Ground state of 18 particles with the logarithmic repulsion −ln r on an oblate spheroid

18 identical classical particles lie on the spheroid ρ² + (z/0.5)² = 1 (ρ is the distance from the z axis). Each of the 153 pairs adds v = −ln r, with r the straight-line distance. Enclose the lowest energy E₀ over all configurations.

Bounds are rounded outwards (lower ones down, upper ones up). Gaps come from the printed bounds.

The tangent in r² at r = 1.46 gives v ≥ 0.12156 − 0.23457r² (rounded outwards). All points lie in a ball of squared radius 1, so Σ_pairs r² ≤ 324, and E₀ ≥ −57.5. A regular 18-gon at ρ = 1 has the distances 0.347, 0.684, 1, 1.286, 1.532, 1.732, 1.879, 1.97, 2. Unrounded, they give v = 1.05758, 0.379738, 0, −0.251206, −0.426632, −0.549306, −0.630945, −0.677838, −0.693147, so E₀ ≤ −26.013.

The best of 600 numerical descents (point group D9d), with its particles grouped by place on the meridian, and with distances and energies from the unrounded positions:
particles | ρ | z | azimuths φ (°) | nearest r | Σv within
9 | 0.983 | 0.092 | 0 40 80 120 160 200 240 280 320 | 0.388 | −9.26639
9 | 0.983 | −0.092 | 20 60 100 140 180 220 260 300 340 | 0.388 | −9.26639
Pairs between rows add −7.71266. The total, verified and rounded up, gives E₀ ≤ −26.2454.

Let K(x, x′) = Σ_m K_m(s, s′) cos m(φ − φ′), s being the place on the meridian. If each K_m is a positive semidefinite form in a few functions of s, then Σ_ij K, with i = j included, is a sum of squares. Subtracting it and sharing the one-body terms among the pairs gives E₀ ≥ 153 min [v − 2K(x, x′) + W(x) + W(x′)] with W = −K(x, x)/17. With functions adapted to the trial configuration above, a semidefinite program picks K at sampled positions, and the minimum is then bounded rigorously on small cells that cover all positions. Its dual, the relaxed optimum, is a pair distribution that no configuration need have. The table gives its (uncertified) particle count and mean z in zones cut midway between the rows above, omitting zones with under 0.01 and merging neighbours whose means nearly coincide. Gaps are relative to 18a|v′(a)| = 18.0, with a = 0.388 the median nearest distance.
functions for m = 0, 1, … | relaxed optimum | lower bound | gap | seconds
4 2 1 1 | 18 at ≈0 | −35.78 | 53% | 3.9
5 3 2 1 1 1 | 18 at ≈0 | −29.97 | 21% | 4.5
7 5 4 3 2 2 1 1 | 18 at ≈0 | −27.71 | 8.1% | 5.1
9 7 6 5 5 4 3 2 2 2 1 1 | 11.59 at 0.03, 6.41 at −0.06 | −26.372 | 0.70% | 6.5
13 10 9 8 8 7 6 5 4 4 3 2 2 2 1 1 | 9 at 0.09, 9 at −0.09 | −26.2595 | 0.078% | 11

A harmonic costs nothing on a thin ring where its own sum vanishes. On the trial's first row of 9, the unrounded angles give Σ_ij cos m(φ − φ′) = 0, 0, 0, 0, 0, 0, 0, 0, 81, 0, 0, 0, 0, 0 for m = 1 to 14. Most of the best kernel's gap of 0.0141 is lost in passing from sampled positions to whole cells.

The number n of particles with z > 0 is 9 in the trial and 9 in the best kernel's relaxed optimum. Once n is fixed, pairs with two, one or no particles there can have separate minima. For n = 9 a new kernel gives 36 × (−0.1714235) + 81 × (−0.1716175) + 36 × (−0.1717381) ≥ −26.2549. One more kernel is made for n = 0 to 8 together and one for n = 10 to 18 together (33 s in all), and each n takes the best bound from any kernel, the earlier ones included:
n | E, at least
0 to 6 | −26.2386
7 | −26.2458
8 | −26.2532
9 | −26.2549
10 | −26.2522
11 | −26.2456
12 to 18 | −26.2382
Bounds above −26.2454 rule out all but n = 7 to 11 for a ground state. In all, −26.2549 ≤ E₀ ≤ −26.2454, a gap of 0.053% against the tangent's 174%.